A one-dimensional cluster ABCD with contact forces

The real line holds one particle A of mass 2, one particle B of mass 9, one particle C of mass 2 and one particle D of mass 2. H = Σpᵢ²/2mᵢ + Σgᵢⱼδ(xᵢ − xⱼ) over six pairs (ħ = 1), where g(AB) = −2, g(AC) = 0, g(AD) = −4, g(BC) = 1, g(BD) = −1 and g(CD) = −3. Is ABCD stable, and where is the bottom E of its spectrum?

Decimal bounds, including those on the margin of stability, are rounded outwards (lower ones down, upper ones up). Percentages come from the printed bounds.

A pair of reduced mass μ has the cusp exp(−κ|x|), with κ = −μg: κ(AB) = 2 × 18/11 = 36/11, κ(AC) = 0 × 1 = 0, κ(AD) = 4 × 1 = 4, κ(BC) = −1 × 18/11 = −18/11, κ(BD) = 1 × 18/11 = 18/11 and κ(CD) = 3 × 1 = 3. So AB is bound at −½ × 36/11 × 2 = −36/11, AD is bound at −½ × 4 × 4 = −8, BD is bound at −½ × 18/11 × 1 = −9/11 and CD is bound at −½ × 3 × 3 = −9/2.

Hall–Post: the internal kinetic energy is the sum of the pairs' relative ones with weights (mᵢ + mⱼ)/15, and each weight divides that pair's energy. Dropping the BC repulsion leaves E ≥ −(36/11)/(11/15) − 8/(4/15) − (9/11)/(11/15) − (9/2)/(4/15) = −50775/968 ≥ −52.4536.

Barta: E is at least the least Hψ/ψ of any positive ψ. The product ψ of the six cusps cancels every δ, and decays in each gap at the rate a = Σκ of the pairs spanning it. With vᵢ = −∂ᵢ ln ψ/mᵢ, the twelve orderings up to reflection have
ordering | a | v | Hψ/ψ = −Σ½mv² | probability
ABCD | 80/11, 4, 95/11 | −40/11, 4/11, −51/22, 95/22 | −9157/242 | 0.0234
ABDC | 80/11, 4, 15/11 | −40/11, 4/11, 29/22, 15/22 | −3877/242 | 0.1485
ACBD | 80/11, 95/11, 95/11 | −40/11, −15/22, 0, 95/22 | −7825/242 | 0.0109
ACDB | 80/11, 95/11, 36/11 | −40/11, −15/22, 59/22, 4/11 | −5197/242 | 0.0286
ADBC | 80/11, 87/11, 15/11 | −40/11, −7/22, 8/11, 15/22 | −3913/242 | 0.0751
ADCB | 80/11, 87/11, 36/11 | −40/11, −7/22, 51/22, 4/11 | −4669/242 | 0.0313
BACD | 36/11, 4, 95/11 | −4/11, −4/11, −51/22, 95/22 | −5989/242 | 0.0521
BADC | 36/11, 4, 15/11 | −4/11, −4/11, 29/22, 15/22 | −709/242 | 0.3299
BCAD | 36/11, 87/11, 95/11 | −4/11, −51/22, −4/11, 95/22 | −5989/242 | 0.0263
BDAC | 36/11, 95/11, 15/11 | −4/11, −59/22, 40/11, 15/22 | −5197/242 | 0.1528
CABD | 15/11, 95/11, 95/11 | −15/22, −40/11, 0, 95/22 | −7825/242 | 0.0579
CBAD | 15/11, 87/11, 95/11 | −15/22, −8/11, −4/11, 95/22 | −5233/242 | 0.0632
The least value, in ABCD, proves E ≥ −9157/242 ≥ −37.8389. The probabilities go as 1/Πa, and averaging with their unrounded values gives E ≤ −15.4771.

The v need not be a gradient. Squaring ∂ᵢ + mᵢvᵢ proves E ≥ −max Σ½mv² whenever the separation speeds of two neighbours, before and after their exchange, add up to at least −2g: 4 for AB, 0 for AC, 8 for AD, −2 for BC, 2 for BD and 6 for CD. The optimum rounds to this, with v reversed and negated in mirror images.
ordering | v | Σ½mv²
ABCD | −2.52, 0.32, −1.92, 3.01 | 19.5577
ABDC | −3.6, 0.03, 1.2, 2.27 | 19.55695
ACBD | −2.6, −0.37, −0.13, 3.55 | 19.57545
ACDB | −3.32, −1.45, 2.24, 0.56 | 19.5537
ADBC | −4.06, −0.09, 0.74, 0.79 | 19.58
ADCB | −3.7, 0.03, 2.34, 0.29 | 19.54495
BACD | −0.7, 0.46, −1.23, 3.95 | 19.532
BADC | −1.03, −0.66, 2.24, 3.06 | 19.59085
BCAD | −0.26, −2.17, −0.48, 3.79 | 19.6076
BDAC | −0.74, −1.66, 3.44, 1.57 | 19.5183
CABD | −0.81, −3.04, 0.17, 3.09 | 19.57585
CBAD | −0.67, −0.76, 0.03, 4.06 | 19.5326
In ABDC, for instance, AB has 3.63 + 0.37 = 4 with BADC, BD has 1.17 + 0.83 = 2 with ADBC and DC has 1.07 + 4.93 = 6 with ABCD. Hence E ≥ −19.6076.

For an upper bound, let the rate in a gap depend freely on the two groups that it separates: a = 7.3 for A–BCD, 5.5 for B–ACD, 3.1 for C–ABD, 7.9 for D–ABC, 6.3 for AB–CD, 9.3 for AC–BD and 8.3 for AD–BC.
ordering | probability, rounded to sum to 1 | v | Σ½mv² | contacts Σga
ABCD | 0.0510 | −3.65, 1/9, −0.8, 3.95 | 29.62 | −14.6 + 6.3 − 23.7 = −32
ABDC | 0.1299 | −3.65, 1/9, 1.6, 1.55 | 18.34 | −14.6 − 6.3 − 9.3 = −30.2
ACBD | 0.0345 | −3.65, −1, 7/45, 3.95 | 30.03 | 9.3 − 7.9 = 1.4
ACDB | 0.0496 | −3.65, −1, 1.9, 11/18 | 19.61 | −27.9 − 5.5 = −33.4
ADBC | 0.0986 | −3.65, −0.5, 26/45, 1.55 | 17.48 | −29.2 − 8.3 + 3.1 = −34.4
ADCB | 0.0556 | −3.65, −0.5, 1.4, 11/18 | 17.21 | −29.2 − 24.9 + 5.5 = −48.6
BACD | 0.0677 | −11/18, −0.4, −0.8, 3.95 | 18.08 | −11 − 23.7 = −34.7
BADC | 0.1725 | −11/18, −0.4, 1.6, 1.55 | 6.803 | −11 − 25.2 − 9.3 = −45.5
BCAD | 0.0514 | −11/18, −1.4, 0.2, 3.95 | 19.28 | 5.5 − 31.6 = −26.1
BDAC | 0.1168 | −11/18, −1.9, 3.1, 1.55 | 17.30 | −5.5 − 37.2 = −42.7
CABD | 0.0813 | −1.55, −3.1, 7/45, 3.95 | 27.72 | −18.6 − 7.9 = −26.5
CBAD | 0.0911 | −1.55, −26/45, 0.2, 3.95 | 19.55 | 3.1 − 16.6 − 31.6 = −45.1
The unrounded entries give E ≤ −18.0173, and sums of 3, 8 and 24 such functions give −18.2108, −18.4207 and −18.5349 (1.2 s).

Against E ≤ −18.5349, relative gaps are 183% for Hall–Post, 104% for Barta and 5.5% for the unrounded v, whose bound is −19.5592 (30 ms). Dropping the BC repulsion lowers that to −21.104. Uncertified, the optimum's multipliers (and the trial state) give probability 0.095 (0.142) to BADC, 0.122 (0.130) to ABDC and 0.100 (0.108) to BDAC, the trial state's three likeliest orderings, while ⟨δ⟩ is 4.37 (4.23) for AB, 1.78 (2.01) for AC, 4.59 (4.50) for AD, 1.00 (1.62) for BC, 3.52 (3.50) for BD and 3.18 (2.92) for CD.

The same bound on the fragments gives thresholds of at least −15.3079 for C + ABD, at least −13.3350 for B + ACD, −8 for AD + BC, −171/22 for AB + CD, at least −5.0918 for A + BCD, at least −3.2728 for D + ABC and −9/11 for AC + BD. So ABCD is stable, by at least 3.2270, or about 17% of |E|.